The spinless Salpeter equation for two massless quarks in a Cornell potential with a softened coupling

In the continuum in three dimensions (ħ = c = 1, r in GeV⁻¹), H = 2|p| + V(r), with V = −0.6(1 − e^(−4r))/r + 0.16r. Bound the lowest level E for ℓ = 0, 1 and 3. Gaps are relative to the kinetic energy.

Bounds are rounded outwards (lower ones down, upper ones up). Gaps and other percentages come from the printed numbers.

Two local substitutes for the root give lower bounds. One is Herbst's inequality, which in the sector ℓ is |p| ≥ C/r with C = 2Γ(ℓ/2 + 1)²/Γ(ℓ/2 + ½)². The other uses that the square root is operator monotone: for any φ(r), p² ≥ M = φ′ + (2ℓ + 2)φ/r − φ², so H ≥ V + 2√M if M ≥ 0. From above, the root lies below each tangent (p² + μ²)/(2μ), which gives a Schrödinger operator, and Ritz's method can take it exactly in momentum space. All bounds are proved in interval arithmetic. Brackets show the gap to the best bound on the other side.

For ℓ = 0, where the kinetic energy is about 0.769 (uncertified):
- With C = 2/π, V + 2C/r ≥ 0.6564, with its minimum at r ≈ 2.1, so E ≥ 0.656 (49%).
- φ = 0.99/(2 + r) gives M = 1.98/(r(2 + r)) − 1.9701/(2 + r)² and E ≥ 0.719 (41%), tightest at r ≈ 2.3.
- φ = 0.23/(2 + r) + 0.76r/(4 + r²) gives M = 0.46/(r(2 + r)) + 2.28/(4 + r²) − 0.2829/(2 + r)² − 0.3496r/((2 + r)(4 + r²)) − 2.0976r²/(4 + r²)² and E ≥ 0.793 (31%), tightest at r ≈ 0.31 and 3.0.
- The best φ solves a Klein–Gordon problem: a validated node count shows p² ≥ max(0.887 − V, 0)²/4, so E ≥ 0.887 (19%).
- The tangent μ = 0.39 adds 0.39 to the level of p²/0.39 + V, at most 0.7342, so E ≤ 1.125 (31%).
- The radial function e^(−0.46r) has ⟨V⟩ = 148112/579945 ≈ 0.2554 and ⟨p²⟩ = 0.2116, so Jensen's inequality would put its kinetic term below 0.9200. Its momentum density, ∝ p²/(p² + 0.2116)⁴, gives about 0.7809, so E ≤ 1.037 (20%).
- Polynomials of 4, 6 and 8 terms times e^(−0.5r) give E ≤ 1.03485, 1.03479 and 1.03478 (1.1 s).
So 0.887 ≤ E ≤ 1.03478, a gap of 19%. The last Ritz step gained under 0.1% of that.

For ℓ = 1, where the kinetic energy is about 0.923 (uncertified):
- With C = π/2, V + 2C/r ≥ 1.2753, with its minimum at r ≈ 4.0, so E ≥ 1.275 (30%).
- φ = 2.9/(5 + r) gives M = 11.6/(r(5 + r)) − 11.31/(5 + r)² and E ≥ 1.344 (22%), tightest at r ≈ 4.0.
- φ = 0.6/(5 + r) + 0.156r e^(−0.2r) gives M = 0.78e^(−0.2r) − 0.0312r e^(−0.2r) + 2.4/(r(5 + r)) − 0.024336r²e^(−0.4r) − 0.1872r e^(−0.2r)/(5 + r) − 0.96/(5 + r)² and E ≥ 1.453 (10%), tightest at r ≈ 4.4.
- The best φ gives E ≥ 1.507 (4.6%).
- The tangent μ = 0.47 adds 0.47 to the level of p²/0.47 + V, at most 1.1406, so E ≤ 1.611 (11%).
- The radial function r e^(−0.51r) has ⟨V⟩ ≈ 0.6316 and ⟨p²⟩ = 0.2601, so Jensen's inequality would put its kinetic term below 1.0200. Its momentum density, ∝ p⁴/(p² + 0.2601)⁶, gives about 0.9235, so E ≤ 1.556 (5.3%).
- Polynomials of 4, 6 and 8 terms times r e^(−0.5r) give E ≤ 1.54947, 1.54939 and 1.54935 (1.3 s).
So 1.507 ≤ E ≤ 1.54935, a gap of 4.6%. The last Ritz step gained under 0.1% of that.

For ℓ = 3, where the kinetic energy is about 1.21 (uncertified):
- With C = 9π/8, V + 2C/r ≥ 2.034, with its minimum at r ≈ 6.4, so E ≥ 2.03 (17%).
- φ = 6/(5 + r) gives M = 48/(r(5 + r)) − 42/(5 + r)² and E ≥ 2.08 (13%), tightest at r ≈ 6.5.
- φ = 2/(5 + r) + 0.097r e^(−0.1r) gives M = 0.873e^(−0.1r) − 0.0097r e^(−0.1r) − 0.009409r²e^(−0.2r) + 16/(r(5 + r)) − 0.388r e^(−0.1r)/(5 + r) − 6/(5 + r)² and E ≥ 2.158 (6.2%), tightest at r ≈ 6.0.
- The best φ gives E ≥ 2.220 (1.0%).
- The tangent μ = 0.61 adds 0.61 to the level of p²/0.61 + V, at most 1.6661, so E ≤ 2.277 (4.7%).
- The radial function r³ e^(−0.64r) has ⟨V⟩ ≈ 1.0290 and ⟨p²⟩ = 0.4096, so Jensen's inequality would put its kinetic term below 1.2800. Its momentum density, ∝ p⁸/(p² + 0.4096)¹⁰, gives about 1.2110, so E ≤ 2.240 (1.7%).
- Polynomials of 4, 6 and 8 terms times r³ e^(−r) give E ≤ 2.23261, 2.23246 and 2.23244 (1.3 s).
So 2.220 ≤ E ≤ 2.23244, a gap of 1.0%. The last Ritz step gained 0.16% of that.

The step from ℓ = 0 to ℓ = 1 is therefore between 0.47 and 0.67 GeV.